Casimir bounds for spins 3/2 on a polyhedron of 3 triangles, 6 quadrilaterals, 3 pentagons and 1 hexagon

All 16 sites have spin s = 3/2. H = Σ J Sᵢ·Sⱼ over 27 bonds:
J = 1 on the path 1–2–…–16, 1–3, 1–12, 2–16, 3–10, 4–7, 4–15, 5–10, 6–9, 8–11, 8–15, 11–13, 14–16
Bound E₀, the lowest of its 4.3×10⁹ energies, by splitting H into solvable pieces.

Bounds are rounded outwards (lower ones down, upper ones up). Gaps, the slack and its shares come from the printed numbers.

If H is a sum of pieces, E₀ is at least the sum of their lowest eigenvalues. S(A) sums the spins on the sites A, so S(A)² = Σ s(s+1) + 2Σ Sᵢ·Sⱼ. Two such spins of sizes a and b, coupled to c (written a ⊗ b → c), have S(A)·S(B) = [c(c+1) − a(a+1) − b(b+1)]/2. Images are under the 6 symmetries generated by (1 2)(4 10)(7 9)(11 15)(12 16)(13 14) and (1 12)(2 13)(3 11)(4 8)(5 9)(14 16).

Minimizing each bond, E₀ ≥ −27×(3/2)×(3/2 + 1) = −101.25. That would need S₃·S(1,2,4,10) = −4×3.75 = −15, below its minimum −10.5.

A star is a site with some of its neighbours. A linear program shares the couplings among stars:
  0.5 S₃·S(1,2,4,10) ≥ −0.5×(3/2)×(6 + 1) = −5.25; likewise S₁₁·S(8,10,12,13) and S₁₅·S(4,8,14,16)
  0.5 S₄·S(3,5,7,15) ≥ −0.5×(3/2)×(6 + 1) = −5.25; likewise S₈·S(7,9,11,15) and S₁₀·S(3,5,9,11)
  0.5 S₁·S(2,3,12) ≥ −0.5×(3/2)×(9/2 + 1) = −4.125 [6 images]
  0.5 S₅·S(4,6,10) ≥ −0.5×(3/2)×(9/2 + 1) = −4.125; likewise S₇·S(4,6,8) and S₉·S(6,8,10)
  0.5 S₆·S(5,7,9) ≥ −0.5×(3/2)×(9/2 + 1) = −4.125
Pairs in several pieces get their full J: 2×0.5 = 1 on 1–2, 1–3, 1–12, 3–4, 4–5, 5–6 (and pairs equivalent by symmetry). So E₀ ≥ −3×5.25 − 3×5.25 − 6×4.125 − 3×4.125 − 4.125 = −72.75. No weights do better: ⟨Sᵢ·Sⱼ⟩ = −2.25 on 1–2; −2.75 on 1–3, 4–5, 5–6; −3.25 on 1–12; −2.5 on 3–4 (and images) obeys all such inequalities at this energy. But it makes S(1,2,3)² = 11.25 + 2×(−2.25 − 2×2.75) = −4.25, below its minimum 0.75.

Adding triangles:
  S₄·S(3,5,7,15) ≥ −(3/2)×(6 + 1) = −10.5; likewise S₈·S(7,9,11,15) and S₁₀·S(3,5,9,11)
  S₆·S(5,7,9) ≥ −(3/2)×(9/2 + 1) = −8.25
  0.5 S(1,2,3)² ≥ 0.5×(1/2)×(3/2) = 0.375; likewise S(11,12,13)² and S(14,15,16)²
  S₁·S₁₂ ≥ −(3/2)×(3/2 + 1) = −3.75; likewise S₂·S₁₆ and S₁₃·S₁₄
Subtract the squares' s(s+1) terms, 4.5×3.75 = 16.875. So E₀ ≥ −3×10.5 − 8.25 + 3×0.375 − 3×3.75 − 16.875 = −66.75. Bicliques such as S(3,5)·S(4,10) gain nothing.

S(A)², S(B)² and S(A)·S(B) commute, so mixed pieces are solvable too, bonded or not:
  −0.024 S(1,12,15)·S(2,11,16) + 0.025 S(1,12,15)² + 0.025 S(2,11,16)² is least at 1/2 ⊗ 1/2 → 1: −0.024×0.25 + 0.025×0.75 + 0.025×0.75 = 0.0315 [3 images]
  −0.1 S(1,3)·S(11,12,13) + 0.024 S(1,3)² + 0.07 S(11,12,13)² is least at 1 ⊗ 1/2 → 3/2: −0.1×0.5 + 0.024×2 + 0.07×0.75 = 0.0505 [6 images]
  S₄·S(3,5,7,15) + 0.112 S(3,5,7,15)² is least at 3/2 ⊗ 6 → 9/2: (−10.5) + 0.112×42 = −5.796 [3 images]
  0.472 S₁·S(2,3,12) + 0.112 S(2,3,12)² is least at 3/2 ⊗ 5/2 → 1: 0.472×(−5.25) + 0.112×8.75 = −1.498 [6 images]
  −0.1 S(1,12)·S(2,13) + 0.078 S(1,12)² + 0.012 S(2,13)² is least at 1 ⊗ 3 → 4: −0.1×3 + 0.078×2 + 0.012×12 = 0 [3 images]
  S₆·S(5,7,9) − 0.112 S(5,7,9)² is least at 3/2 ⊗ 9/2 → 3: (−8.25) − 0.112×24.75 = −11.022
  −0.448 S₃·S₅ ≥ −0.448×(3/2)×(3/2) = −1.008; likewise S₇·S₁₅ and S₉·S₁₁
  −0.224 S₃·S₇ ≥ −0.224×(3/2)×(3/2) = −0.504; likewise S₃·S₉, S₅·S₁₁, S₅·S₁₅, S₇·S₁₁ and S₉·S₁₅
Pairs in several pieces get their full J: 2×0.472 + 2×0.14 − 0.024 − 2×0.1 = 1 on 1–2; 0.472 + 0.224 + 2×0.14 + 0.048 − 0.024 = 1 on 1–3; 0.224 − 0.024 − 2×0.1 = 0 on 1–11, 1–13, 3–11; 2×0.472 + 0.156 + 2×0.05 − 2×0.1 = 1 on 1–12; 0.024 − 0.024 = 0 on 1–14; 2×0.05 − 0.1 = 0 on 1–15; 2×0.224 − 0.448 = 0 on 3–5; 0.224 − 0.224 = 0 on 3–7, 5–7 (and pairs equivalent by symmetry). Subtract the squares' s(s+1) terms, 5.562×3.75 = 20.8575. So E₀ ≥ 3×0.0315 + 6×0.0505 − 3×5.796 − 6×1.498 − 11.022 − 3×1.008 − 6×0.504 − 20.8575 = −63.906.

Any state's mean energy bounds E₀ from above. A collinear state with 2, 4, 6, 8, 10, 12, 14 down frustrates 1–3, 11–13, 15–16 and gives −24×2.25 + 3×2.25 = −47.25. In a coupled state Sᵢ acts as gᵢS(A) (projection theorem), with g = 1 at first. Joining A to B adds the energy K times the product S(A)·S(B), where K = Σ J gᵢgⱼ over the bonds between them:
  Align S(1,13,16) to 9/2: g = 1/3.
  Align S(2,12,14) to 9/2: g = 1/3.
  Align S(4,10) to 3: g = 1/2.
  Align S(7,9,11,15) to 6: g = 1/4.
  S(7,9,11,15) with S₈, 6 ⊗ 3/2 → 9/2: product (24.75 − 42 − 3.75)/2 = −10.5, K = 4×1×(1/4) = 1, energy −10.5; g scales by (42 − 10.5)/24.75 = 14/11 and −3/11.
  S₅ with S(7,8,9,11,15), 3/2 ⊗ 9/2 → 6: product (42 − 3.75 − 24.75)/2 = 6.75, K = 0, energy 0; g scales by (3.75 + 6.75)/42 = 1/4 and 3/4.
  S(5,7,8,9,11,15) with S₆, 6 ⊗ 3/2 → 9/2: product (24.75 − 42 − 3.75)/2 = −10.5, K = 1×(1/4) + 2×1×(21/88) = 8/11, energy −84/11; g scales by (42 − 10.5)/24.75 = 14/11 and −3/11.
  S₃ with S(5…9,11,15), 3/2 ⊗ 9/2 → 6: product (42 − 3.75 − 24.75)/2 = 6.75, K = 0, energy 0; g scales by (3.75 + 6.75)/42 = 1/4 and 3/4.
  S(3,5…9,11,15) with S(4,10), 6 ⊗ 3 → 3: product (12 − 42 − 12)/2 = −21, K = 2×1×(1/4)×(1/2) + 2×1×(21/88)×(1/2) + 4×1×(441/1936)×(1/2) = 457/484, energy −9597/484; g scales by (42 − 21)/12 = 7/4 and −3/4.
  S(1,13,16) with S(2,12,14), 9/2 ⊗ 9/2 → 2: product (6 − 24.75 − 24.75)/2 = −21.75, K = 6×1×(1/3)×(1/3) = 2/3, energy −14.5; g scales by 1/2 and 1/2.
  S(1,2,12,13,14,16) with S(3…11,15), 2 ⊗ 3 → 1: product (2 − 6 − 12)/2 = −8, K = 2×1×(1/6)×(7/16) + 4×1×(1/6)×(3087/7744) = 4781/11616, energy −4781/1452.
So E₀ ≤ −10.5 − 84/11 − 9597/484 − 14.5 − 4781/1452 = −1840/33, with S = 1.

method | certified E₀ | relative gap to −58.176
27 bonds | ≥ −101.250 | 74%
+ 106 stars | ≥ −72.750 | 25%
+ 3 triangles | ≥ −66.750 | 15%
+ 6 bicliques | ≥ −66.750 | 15%
31 pieces as above | ≥ −63.906 | 9.8%
best mixed pieces found on pairs, ≤ 6 connected sites, stars or bicliques (0.4 s) | ≥ −63.231 | 8.7%
SDP, ⟨O†O⟩ ≥ 0 for O linear in the spins (26 moments, <0.1 s) | ≥ −81.563 | 40%
SDP, O quadratic (1302 moments, 4 s) | ≥ −59.072 | 1.5%
collinear | ≤ −47.250 | 19%
coupled | ≤ −55.757 | 4.2%
matrix-product state (80 multiplets kept, S = 1, 6 s) | ≤ −58.176 | 0

Uncertified ⟨Sᵢ·Sⱼ⟩, averaged over images, in the matrix-product state (coupled state in brackets): −2.42 (−2.42) on 1–2, −0.75 (−0.55) on 1–3, −2.60 (−2.42) on 1–12, −2.53 (−2.55) on 3–4, −2.56 (−2.51) on 4–5, −2.68 (−2.55) on 5–6. The last split's slack, −58.176 + 63.906 = 5.73, divides among its pieces by how far their means in that state (from unrounded correlations) exceed their minima:
piece | mean | minimum | share with images
−0.1 S(1,3)·S(11,12,13) + 0.024 S(1,3)² + 0.07 S(11,12,13)² | 0.37 | 0.0505 | 33%
0.472 S₁·S(2,3,12) + 0.112 S(2,3,12)² | −1.28 | −1.498 | 23%
−0.1 S(1,12)·S(2,13) + 0.078 S(1,12)² + 0.012 S(2,13)² | 0.32 | 0 | 17%
−0.024 S(1,12,15)·S(2,11,16) + 0.025 S(1,12,15)² + 0.025 S(2,11,16)² | 0.21 | 0.0315 | 9%
S₄·S(3,5,7,15) + 0.112 S(3,5,7,15)² | −5.695 | −5.796 | 5%
−0.224 S₃·S₇ | −0.457 | −0.504 | 5%
S₆·S(5,7,9) − 0.112 S(5,7,9)² | −10.77 | −11.022 | 4%
−0.448 S₃·S₅ | −0.951 | −1.008 | 3%
Rounding makes the shares total 99%.